Stability against breakup of t π⁺ e⁻ e⁻

Four point charges move in continuous three-dimensional space, with H = Σ pᵢ²/2mᵢ + Σᵢ<ⱼ qᵢqⱼ/rᵢⱼ and ħ = 1. Particles 1 to 4 are t, π⁺, e⁻, e⁻, with charges +1, +1, −1, −1 and masses 5496.9, 273.13, 1, 1 in electron masses, so that energies are in hartree. Only Coulomb forces act, and nothing decays. E is the bottom of the spectrum, at zero total momentum, with identical particles symmetric in space. Labels such as 13 name groups of particles. Is there a bound state, and by how much?

All bounds are rounded outwards (lower ones down, upper ones up), with T and the required −V rounded up. Percentages come from the printed numbers and, except the first trial function's, are rounded down.

By the HVZ theorem the continuum starts at the lowest breakup into two fragments. A trial energy proves binding only against lower bounds on those. A fragment with no attraction counts as 0, and a pair with attraction −g/r and ν = 1/mᵢ + 1/mⱼ has −g²/(2ν). Triples are bounded below by a verified local energy (Barta) or by their pairs. Upper bounds come from Gaussians or from their own breakups. Rounded outwards:
13 (t e⁻), 14: g = 1, ν = 1/5496.9 + 1, energy [−0.49991, −0.49990]
23 (π⁺ e⁻), 24: g = 1, ν = 1/273.13 + 1, energy [−0.49818, −0.49817]
123 (t π⁺ e⁻), 124: [−0.59311, −0.59130], at least 18% below its pair 13
134 (t e⁻ e⁻): [−0.53180, −0.52764], at least 5.5% below its pair 13
234 (π⁺ e⁻ e⁻): [−0.52821, −0.52570], at least 5.5% below its pair 23

The breakups, up to symmetry, are:
fragments | their charges | energy
13 + 24 | 0, 0 | [−0.99809, −0.99807]
123 + 4 | +1, −1 | [−0.59311, −0.59130]
134 + 2 | −1, +1 | [−0.53180, −0.52764]
234 + 1 | −1, +1 | [−0.52821, −0.52570]
12 + 34 | +2, −2 | 0
The lowest is 13 + 24.

A first trial function is exp(−Σ aᵢⱼrᵢⱼ²), with a₁₃ = a₁₄ = 0.12, a₂₃ = a₂₄ = 0.12 and the rest zero. Its kinetic energy is (3/2)Σaν ≈ (3/2)(2 × 0.12 × 1.000 + 2 × 0.12 × 1.004) ≈ 0.721. Each ⟨1/r⟩ is √(8/(πΩ)), where Ω is the pair's resistance in a network of conductances aᵢⱼ: Ω₁₂ = 8.333, Ω₁₃ = Ω₁₄ = 6.250, Ω₂₃ = Ω₂₄ = 6.250, Ω₃₄ = 8.333. The potential energy is 0.5528 − 2 × 0.6383 − 2 × 0.6383 + 0.5528 ≈ −1.448. The total, about −0.727, is 27% short of −0.99809.

Sums of such Gaussians, symmetrized and with every aᵢⱼ locally optimized as a random search adds terms, under a growing cap on their widths, give in ball arithmetic the upper bounds U. Margins are relative, and rounded down.
Gaussians | U | margin below −0.99809 | seconds
1 | −0.872 | −12.7% | 0.07
3 | −1.008 | 0.992% | 0.2
8 | −1.112 | 11.4% | 1.2
20 | −1.14207 | 14.4% | 2.9
60 | −1.15176 | 15.3% | 6.2
200 | −1.15393 | 15.6% | 21

U first passes −0.99809 with three Gaussians. The system is bound, by at least 0.155. A separate comparison with the clamped-nuclei curve of H₂ gives E ≥ −1.1564, so the binding energy is at most 0.159.

In the last trial state (⟨1/r⟩ is rounded so as to raise the energy, and ⟨r⟩ is uncertified):
pairs | qᵢqⱼ | ⟨1/r⟩ | ⟨r⟩ | ⟨r⟩ of the pair alone
12 | +1 | 0.68657 | 1.50 | –
13, 14 | −1 | 0.89256 | 1.60 | 1.50
23, 24 | −1 | 0.89005 | 1.60 | 1.51
34 | +1 | 0.57181 | 2.23 | –
Its potential energy is thus V ≤ −2.3068, and its kinetic energy is found to be T ≤ 2.7432/m₁ + 2.7233/m₂ + 0.57124/m₃ + 0.57124/m₄. For other masses the same state, best dilated, gives E ≤ −V²/(4T). That proves binding if it's below each breakup whose fragments don't have opposite charges, since a 1/r tail binds any that do. For example:
change | T | E ≤ | those breakups ≥ | verdict
m₃ × 0.5 | 1.7242 | −0.7715 | −0.7495 (14 + 23) | bound
m₃ × 0.9 | 1.2165 | −1.0935 | −0.9485 (14 + 23) | bound
m₃ × 1.1 | 1.1011 | −1.2081 | −1.0481 (13 + 24) | bound
m₃ × 2 | 0.86733 | −1.5338 | −1.4979 (13 + 24) | bound
At the original masses it's enough that −V ≥ 2.1456 > √(4 × 1.1530 × 0.99809). The repulsions add up to at most 1.259 and can only raise thresholds, so they could all be 12% stronger.